Weighted clusters for the spin-1/2 Heisenberg model on the line graph of the prismatic pentagonal lattice, J = (1, 0.4, −0.4, 1, 1)

Spins 1/2 sit on the infinite line graph of the prismatic pentagonal lattice (a site on each of its bonds, with two sites joined if those bonds meet). Its 2D cell has five sites (A, B1, B2, C1, C2), and C1(−1,1) is C1 shifted by (−1,1) cells. Each cell's twelve bonds form five symmetry classes:
class 1, J₁ = 1: B1–C1(−1,1), B1–C2(0,1), B2–C1, B2–C2 (making chains)
class 2, J₂ = 0.4: C1–C2, C1–C2(1,0) (making chains)
class 3, J₃ = −0.4: A–B1, A–B1(−1,0), A–B2, A–B2(−1,0) (making one-dimensional strands)
class 4, J₄ = 1: B1–B2 (making dimers)
class 5, J₅ = 1: A–A(1,0) (making chains)
H = Σ J Sᵢ·Sⱼ counts each bond once, with ħ = 1. Bound the ground-state energy per site, e.

Bounds are rounded outwards (lower ones down, upper ones up). Unless stated otherwise, gaps and percentages come from the printed numbers.

Let c₁, c₂, c₃, c₄, c₅ be the means of ⟨S·S⟩ over each class. Then e = 0.8 c₁ + 0.16 c₂ − 0.32 c₃ + 0.2 c₄ + 0.2 c₅. Adding angular momenta shows −c₃ ≥ −1/4 on a bond, 2c₅ ≥ −1 on a two-arm star (A, A(1,0), A(−1,0)), 2c₁ ≥ −1 on a two-arm star (B1, C2(0,1), C1(−1,1)), 2c₁ + c₄ ≥ −5/4 on a three-arm star (B1, B2, C2(0,1), C1(−1,1)) and 2c₁ + c₂ ≥ −3/4 on a triangle (B2, C1, C2). Multiplying by 0.32, 0.1, 0.04, 0.2 and 0.16 and summing gives e ≥ −0.5900.

Any state bounds e from above. These repeat a unit along the given cell vectors, perhaps with commuting or disjoint gates on top, so that interval arithmetic can evaluate them on the infinite lattice.
optimized unit | repeated by | e ≤
20 unentangled spins | (2,0) (0,2) | −0.26 + 10⁻⁶
20 spins with 48 commuting gates exp(−iθSᶻSᶻ), one a bond, in local axes | (2,0) (0,2) | −0.4155
one 16-site and two 2-site clusters | (2,0) (0,2) | −0.4103
one 16-site and two 2-site clusters joined by three 4-site, two 3-site and one 2-site gate | (2,0) (0,2) | −0.4365

For Anderson's cluster bound, spread one cell's total couplings, 4 for c₁, 0.8 for c₂, −1.6 for c₃, 1 for c₄ and 1 for c₅, over the matching terms in a cluster, to make an operator W. Averaged over its symmetry copies, ⟨W⟩ = 5e in the ground state, so e ≥ λ/5 for its lowest eigenvalue λ. The weights can be tuned, and other terms added with weights that cancel over equivalent places, since neither changes that average. These are five of 38 clusters tried with tuned weights, each the best trade-off of bound and simplicity in its size range, except IV, picked as a weaker contrast:
I, B1 with its five neighbours and two further sites: B1, B2, A, A(1,0), C2(0,1), C1(−1,1), A(−1,0), A(2,0)
II, a class-1 bond with its six neighbours and two further sites: B1, C1(−1,1), A, A(1,0), B2, C2(0,1), C2(−1,1), B2(−1,1), B1(−1,0), A(−1,0)
III, a class-1 bond with its six neighbours and five further sites: B1, C1(−1,1), A, A(1,0), B2, C2(0,1), C2(−1,1), B2(−1,1), B1(−1,0), B2(−1,0), A(−1,0), C1(−2,1), B2(0,1)
IV, A with its six neighbours and six further sites: A, A(1,0), A(−1,0), B1, B2, B1(−1,0), B2(−1,0), C2, C1(−1,0), C1(−1,1), C2(−1,1), B1(0,−1), B2(−1,1)
V, a class-1 bond with its six neighbours and six further sites: B1, C1(−1,1), A, A(1,0), B2, C2(0,1), C2(−1,1), B2(−1,1), B1(−1,0), B2(−1,0), A(−1,0), C1(0,1), B2(0,1), C1(−2,1)

The table has certified lower bounds on e, with the number of free weights in brackets. The gap is from a row's best bound to the best trial state's energy, relative to that energy's magnitude, 0.4365.
cluster | sites | bonds by class | equal weights | tuned weights | added pair terms | added four-site terms | gap | seconds
I | 8 | 2+1+4+1+3 | −0.5079 | −0.4953 (2) | −0.4953 (3) | −0.4953 (11) | 13% | 0.3
II | 10 | 5+2+6+1+2 | −0.5417 | −0.4863 (11) | −0.4833 (23) | not run | 11% | 0.5
III | 13 | 7+3+8+2+2 | −0.5160 | −0.4815 (17) | −0.4772 (50) | not run | 9.3% | 10
IV | 13 | 8+2+8+2+2 | −0.5282 | −0.5245 (2) | none free | not run | 20% | 0.5
V | 14 | 8+4+8+2+2 | −0.5006 | −0.4810 (19) | −0.4769 (60) | not run | 9.3% | 19
On V, tuned weights close 31% of the gap from −0.5006 and added pair terms 6.4%. The 10 sites of II beat the 13 of IV by 0.0412.

Number the sites of II from 1 to 10. Each row's terms share its weight evenly.
for | terms | equal weight | mean in a ground state of that W | tuned weight
c₁ | 1–2 | 0.8 | −0.145 | 1.9
c₁ | 1–6 | 0.8 | −0.341 | 1.64
c₁ | 2–8 | 0.8 | −0.680 | 0.31
c₁ | 7–8 | 0.8 | −0.175 | 0.13
c₁ | 7–9 | 0.8 | −0.710 | 0.02
c₂ | 2–6 | 0.4 | −0.037 | 1.09
c₂ | 2–7 | 0.4 | 0.127 | −0.29
c₃ | 1–3 | −4/15 | 0.021 | −0.47
c₃ | 1–4 | −4/15 | −0.034 | −0.42
c₃ | 3–5 | −4/15 | −0.025 | −0.32
c₃ | 3–9 | −4/15 | 0.013 | −0.1
c₃ | 4–5 | −4/15 | 0.066 | −0.25
c₃ | 9–10 | −4/15 | 0.037 | −0.04
c₄ | 1–5 | 1 | −0.585 | 1
c₅ | 3–4 | 0.5 | −0.504 | 0.52
c₅ | 3–10 | 0.5 | −0.491 | 0.48
Equal weights let c₁ be −0.710 on 7–9 but −0.145 on the equivalent 1–2. Tuning gives these two terms the weights 0.020 and 1.9, and both means become −0.441 in a mixture of the tuned W's lowest states. For total Sᶻ = 0, 1, 2, 3, 4, W's lowest levels are −2.4317, −2.4317, −2.4186, −2.1569, −1.4975, and no other sector goes below the least of them. With these rounded weights, interval Cholesky factorization proves W ≥ −2.4318, so e ≥ −0.4864. The table's −0.4863 comes from a separate certificate, with the weights tuned to seven decimals.

That optimum still tells apart operators that the lattice makes equivalent. Added terms equalize the sets (a), (b) and (c) in turn, each the best of up to four tried, using five of the twelve further free weights.
set | added terms | mean just before its turn | weight
(a) | S·S on 1–7 | −0.141 | 0.16
(a) | S·S on 2–9 | −0.251 | −0.15
(a) | S·S on 6–8 | −0.175 | −0.01
(b) | S·S on 2–5 | 0.202 | −0.24
(b) | S·S on 5–6 | 0.229 | 0.24
(c) | S·S on 2–3 | −0.011 | 0.03
(c) | S·S on 3–7 | −0.008 | 0.02
(c) | S·S on 4–6 | −0.046 | −0.05
The 16 earlier weights are now 1.74, 1.58, 0.3, 0.26, 0.12, 0.98, −0.18, −0.48, −0.49, −0.32, −0.06, −0.22, −0.03, 1, 0.52, 0.48. With this rounding, W ≥ −2.4183, so e ≥ −0.4837, a gain of 0.0027. With unrounded weights, the three steps bring 75%, 18% and 7% of the gain. The table's −0.4833 comes from a separate certificate, with all 23 free weights tuned to seven decimals.

The best lower bound is the table's entry for V with added pair terms, whose certificate isn't printed. So −0.4769 ≤ e ≤ −0.4365, which is 0.1765 to 0.2169 below the unentangled state's −0.26. Diagonalizing 20 sites with periods (3,−1) (1,1) gives an uncertified −0.4528.
uncertified mean | optimum of cluster V | best trial state | difference × coefficient in e
c₁ | −0.4134 | −0.4090 | 0.0035
c₂ | 0.1617 | 0.1765 | 0.0024
c₃ | 0.0114 | 0.0009 | 0.0034
c₄ | −0.3465 | −0.2630 | 0.0167
c₅ | −0.4955 | −0.4233 | 0.0144
The last column adds up to 0.0404, which is cluster V's gap.

Retuning cluster III, without added terms, at other values of J₄ gives these bounds, beside some of its uncertified means:
J₄ | e ≥ | c₄
0.25 | −0.4439 | −0.14
0.5 | −0.4534 | −0.23
0.75 | −0.4663 | −0.28
1.25 | −0.4986 | −0.36
1.5 | −0.5172 | −0.38
2 | −0.5582 | −0.44
Used as a trial state at another J₄, the original ground state has energy e + (0.2 c₄)(J₄ − 1), which can't be below that row's bound. Since e ≤ −0.4365, J₄ = 2 gives c₄ ≥ (−0.5582 + 0.4365)/0.2 ≥ −0.609 and J₄ = 0.25 gives c₄ ≤ (−0.4439 + 0.4365)/(−0.15) ≤ 0.050.